Certified bond orders and spin correlations of a C₁₀H₁₀ hydrocarbon with one square in the Hubbard model

The molecule is C₁₀H₁₀, with the SMILES C=CC=CC=CC1=CC=C1. Its 10 carbons, numbered in that order, have one π orbital each, and the 10 bonds are 1–2–…–10 and 7–10. The Hamiltonian is H = −t Σ hᵢⱼ + U Σ nᵢ↑nᵢ↓, where hᵢⱼ = Σσ (c†ᵢσ cⱼσ + h.c.) hops along a bond. Here t = 1 and U = 3, so energies are in units of t.

Consider the lowest state of this finite lattice model with 10 π electrons and total spin S = Sᶻ = 0, or the equal mixture if there are several. We bound its expectation values of 12 local operators X, such as h₁₂, n₈↑n₈↓ and S₁·S₂. A bond's order is ⟨hᵢⱼ⟩/2.

Bounds are rounded outwards (lower ones down, upper ones up). Ratios and percentages come from the printed numbers.

The Hückel levels are ±2.197, ±1.776, ±1.271, ±0.638 and 0 (twice), so 10 free electrons leave an open shell, with two in the two orbitals at 0. A Lanczos vector of spin 0 over 63,504 determinants shows that the lowest singlet has ⟨H⟩ ≤ −6.5685, against −5.7020 for the best determinant found, a correlation energy of 0.8665. So that singlet's ⟨X⟩ lies between the least and greatest values over all moments that obey its ceiling on ⟨H⟩, make ⟨A†B⟩ a positive semidefinite matrix, and have ⟨A†Z⟩ = 0 for Z = Σnᵢ − 10 and the total Sᶻ and S⁺. They are also invariant under spin rotations, particle–hole conjugation and the symmetry (8↔10). A and B run over 1, cᵢσ, nᵢ, nᵢ↑nᵢ↓, cᵢ↑cᵢ↓ and the spins Sᵢ and the families below, together with adjoints, spin-rotated images and i ↔ j.

level | added | moments | ⟨H⟩ ≥ | room under the ceiling | room/correlation energy | seconds for all X
1 | nᵢ↓cᵢ↑ on the 10 atoms | 230 | −7.4178 | 0.8493 | 98% | 1.5
2 | Sᶻᵢcⱼ↑ + S⁻ᵢcⱼ↓ on the 10 bonds | 399 | −6.9034 | 0.3349 | 39% | 2.6
3 | Sᶻᵢcₖ↑ + S⁻ᵢcₖ↓ on the 9 pairs i, k two bonds apart; nᵢcⱼ↑ on the 10 bonds; c†c and cc on all 45 pairs (the D, Q and G conditions) | 1762 | −6.6881 | 0.1196 | 14% | 87
4 | stationarity conditions, ⟨[H, A†B]⟩ = 0, true of any eigenstate, for A and B of the form cᵢ↑ or nᵢ↓cᵢ↑ | 1778 | −6.6762 | 0.1077 | 12% | 100

Each end of each interval on ⟨X⟩ has its own verified certificate.

X | level 1 | level 2 | level 3 | level 4 | symmetry-averaged trial state
h₁₂ | [−0.08, 2.00] | [0.46, 1.89] | [0.833, 1.739] | [1.042, 1.551] | 1.417
h₂₃ | [−0.27, 1.88] | [0.15, 1.65] | [0.431, 1.391] | [0.595, 1.196] | 0.857
h₃₄ | [−0.21, 1.93] | [0.34, 1.77] | [0.706, 1.602] | [0.868, 1.449] | 1.254
h₄₅ | [−0.23, 1.92] | [0.25, 1.71] | [0.525, 1.461] | [0.675, 1.311] | 0.956
h₅₆ | [−0.22, 1.93] | [0.29, 1.75] | [0.652, 1.563] | [0.808, 1.416] | 1.187
h₇₈ | [0.01, 1.33] | [0.29, 1.17] | [0.483, 1.020] | [0.620, 0.865] | 0.772
h₁₂ − h₇₈ | [−1.00, 1.67] | [−0.39, 1.33] | [0.020, 1.069] | [0.289, 0.830] | 0.645
n₄↑n₄↓ | [0.00, 0.40] | [0.03, 0.26] | [0.069, 0.200] | [0.110, 0.169] | 0.134
n₈↑n₈↓ | [0.01, 0.24] | [0.037, 0.165] | [0.058, 0.136] | [0.081, 0.117] | 0.093
S₁·S₂ | [−0.74, 0.74] | [−0.67, −0.02] | [−0.601, −0.219] | [−0.541, −0.290] | −0.472
S₂·S₃ | [−0.73, 0.73] | [−0.58, 0.13] | [−0.428, 0.000] | [−0.364, −0.038] | −0.177
S₈·S₁₀ | [−0.73, 0.73] | [−0.54, 0.70] | [0.008, 0.194] | [0.029, 0.173] | 0.163

Level 3 proves that bond 1–2 has a higher order than 7–8 and that the spins on atoms 8 and 10 are ferromagnetically correlated. Subtracting level 4's intervals of h₁₂ and h₇₈ would give [0.177, 0.931], 1.39 times as wide as bounding the difference itself. Stationarity narrows the intervals by 23% for S₈·S₁₀ up to 55% for n₄↑n₄↓.

A worse trial state raises the ceiling. At level 3 the interval for h₇₈ then grows like this:

ceiling raised by | room | interval | width/√room
0 | 0.1196 | [0.483, 1.020] | 1.6
0.1 | 0.2196 | [0.377, 1.099] | 1.5
0.4 | 0.5196 | [0.157, 1.239] | 1.5
2 | 2.1196 | [−0.505, 1.415] | 1.3

From the first row to the third, the width goes as the room to the power 0.48, near the ½ expected if the least energy at fixed ⟨X⟩ is quadratic in ⟨X⟩.